Bounds from closed walks for the attractive Hubbard model on the strained honeycomb lattice at n = 1

Spin-½ electrons move on an infinite two-dimensional lattice with sites A and B in each cell. Each cell's bonds, with the far end's cell offset in brackets, are of two types:
  α (zigzag chains): B–A(1,0), B–A(0,1), with t = 1
  β (between chains): A–B, with t = 0.7
Each site has three bonds.

  H = −Σ_bonds t T_ij + Σ_sites U d_i,

with T_ij = Σ_σ (c†_iσ c_jσ + h.c.), n_i = n_i↑ + n_i↓ and d_i = n_i↑ n_i↓. Here U = −2. There is n = 1 electron per site, and e is the ground-state energy per site. What do closed walks prove about e and ⟨d⟩?

Bounds are rounded outwards (lower ones down, upper ones up). Gaps come from the printed bounds.

The Langer–Mattis bound. The lattice is bipartite, with A on one side and B on the other, so averaging over particle–hole conjugation makes every ⟨n_iσ⟩ = ½. Then b_iσ = (2n_i,−σ − 1)c_iσ has {b, b†} = 1 and ⟨{c, b†}⟩ = 0, so c and b obey Pauli's principle as two orbitals would. Since d = (c†b + b†c)/4 + n_σ/2, H is quadratic in them apart from U/4 per site, and a level ε of the hopping matrix gives the block [[ε, −0.25], [−0.25, 0]] for each spin. Filling the negative levels gives
  e ≥ −0.5 − avg √(ε² + 0.25),
where avg is the mean over that matrix's spectrum. The Fermi sea in a staggered potential ±Δ, averaged over its sign, has ⟨d_i⟩ = ¼ + m_i², m_i being its staggered shift of ⟨n_i↑⟩. With |U|m² ≥ 2Δm − Δ²/|U|,
  e ≤ −0.5 + Δ²/2 − avg √(ε² + Δ²).

At wave vector k the levels solve ε² − 2.49 − 1.4 cos k₁ − 1.4 cos k₂ − 2 cos(k₁ − k₂) = 0. Let w count the walks of j steps to each site, weighted by the product of their t. Then Σw², averaged over the start, is M_2j = avg ε^2j.
  From A (and likewise B), by j:
    1: 1 on B(−1,0), B(0,−1); 0.7 on B. Σw² = 2.49.
    2: 2.49 on A; 1 on A(−1,1), A(1,−1); 0.7 on A(−1,0), A(0,−1), A(0,1), A(1,0). Σw² = 10.1601.
    3: 3.98 on B(−1,0), B(0,−1); 3.143 on B; 1.4 on B(−1,−1), B(−1,1), B(1,−1); 1 on B(−2,1), B(1,−2); 0.7 on B(−2,0), B(0,−2); 0.49 on B(0,1), B(1,0). Σw² = 50.899449.
    4: 10.1601 on A; 5.96 on A(−1,1), A(1,−1); 4.886 on A(−1,0), A(0,−1), A(0,1), A(1,0); 1.4 on A(−2,1), A(−1,2), A(1,−2), A(2,−1); 1 on A(−2,2), A(2,−2); 0.98 on A(−1,−1), A(1,1); 0.49 on A(−2,0), A(0,−2), A(0,2), A(2,0). Σw² ≈ 282.48.
Carried on to j = 6, this gives M_2 = 2.49, M_4 = 10.1601, M_6 = 50.899449, M_8 ≈ 282.48, M_10 ≈ 1663.2 and M_12 ≈ 10172. Numbers marked ≈ are rounded from exact fractions, which the later steps use.

In x = ε², the square root has negative even derivatives and positive odd ones. So Gauss's quadrature overestimates its mean, and Radau's, with an extra node at x = 0, underestimates it.
  One Gauss node, at M_2: e ≥ −0.5 − √(2.49 + 0.25) ≥ −2.1553.
  One Radau node, at M_4/M_2 ≈ 4.0804 with weight M_2²/M_4 ≈ 0.61024, and Δ = 0.6: −0.5 + 0.18 − (0.38976) × 0.6 − (0.61024)√(4.0804 + 0.36) gives e ≤ −1.8397.
More nodes are zeros of the orthogonal polynomials P_(j+1) = εP_j − a_j P_(j−1), with a_j = 2.49, 132/83, 653111/273900, ≈1.4563, ≈2.2012, ≈1.5489. An equation with ≈ has rounded coefficients, and the nodes solve the exact one. Each sum is of weight × square root, and its bound is certified from unrounded values.
  Gauss, to M_6: x² − 6.4648x + 5.9374 ≈ 0 at 1.10847 and 5.35638; 0.67477 × 1.16553 + 0.32523 × 2.36778 ≈ 1.55654, so e ≥ −2.0566.
  Radau, to M_8, Δ = 0.38: x² − 7.9211x + 11.88 ≈ 0 at 2.00953 and 5.91161; 0.19496 × 0.38000 + 0.58151 × 1.46763 + 0.22353 × 2.46090 ≈ 1.47761, so e ≤ −1.9054.
  Gauss, to M_10: x³ − 10.122x² + 26.11x − 13.069 ≈ 0 at 0.65705, 3.14923 and 6.31602; 0.45963 × 0.95239 + 0.38682 × 1.84370 + 0.15355 × 2.56242 ≈ 1.54439, so e ≥ −2.0444.
  Radau, to M_12, Δ = 0.29: x³ − 11.671x² + 38.379x − 31.47 ≈ 0 at 1.23423, 3.90114 and 6.53584; 0.11399 × 0.29000 + 0.47831 × 1.14819 + 0.29036 × 1.99631 + 0.11734 × 2.57292 ≈ 1.46380, so e ≤ −1.9217.
Walks of 16 steps give −2.0417 ≤ e ≤ −1.9280, and of 24 steps give −2.0408 ≤ e ≤ −1.9322, and of 32 steps give −2.0407 ≤ e ≤ −1.9334, in <0.1 s. By Radau's rule the lower formula is at most −2.0405.

Anderson's bound instead spreads one cell of H − μN over equivalent terms of an operator h on the sites B01 B10 A11 B11 A12 A21, numbered from 1, and takes its lowest level over all particle numbers. Sites are named by position, so B10 is site B of cell (1,0). The best weights, at μ = −1, round to
  h = −2(T_13 + T_23 + T_45 + T_46)/4 − 0.7 T_34 − 4(d_3 + d_4)/2 + 2(n_3 + n_4)/2.
With 0, 1, 2, … electrons the lowest levels are about 0.00, −0.57, −1.53, −1.88, −2.294, −2.294, −2.294, −2.294, −2.294, −1.88, −1.53, −0.57, 0.00. The proved minimum gives e ≥ [−2.2940 − 1 × 2]/2 = −2.1470.
Below, U varies, and the best bounds' gap is relative to U/2 minus the upper bound.
U | Langer–Mattis | cluster | upper bound | gap
−0.5 | −1.5677 | −1.7074 | −1.5570 | 0.82%
−1 | −1.7137 | −1.8454 | −1.6822 | 2.7%
−2 | −2.0407 | −2.1470 | −1.9334 | 11%
−4 | −2.7943 | −2.8379 | −2.5697 | 39%
−8 | −4.5194 | −4.4792 | −4.3038 | 58%
The cluster is better at U = −8. At large |U| the two formulas tend to U/2 − 4.98/|U| and U/2 − 2.49/|U|.

Thus, at U = −2, −2.0407 ≤ e ≤ −1.9334. The lower bound comes from walks of 32 steps, by a separate certificate that is not shown. Since e is concave in U with slope ⟨d⟩, the chord to U = 0 gives ⟨d⟩ ≥ (−1.4354 + 1.9334)/2 ≥ 0.249, no better than the obvious ¼, and that to U = −8 gives ⟨d⟩ ≤ (−1.9334 + 4.4792)/6 ≤ 0.425. The bound −1.4354 at U = 0 is from the same Gauss rule. Uncertified, the lower formula's slope is 0.347, and a mean-field state with about the energy of the upper bound has 0.250.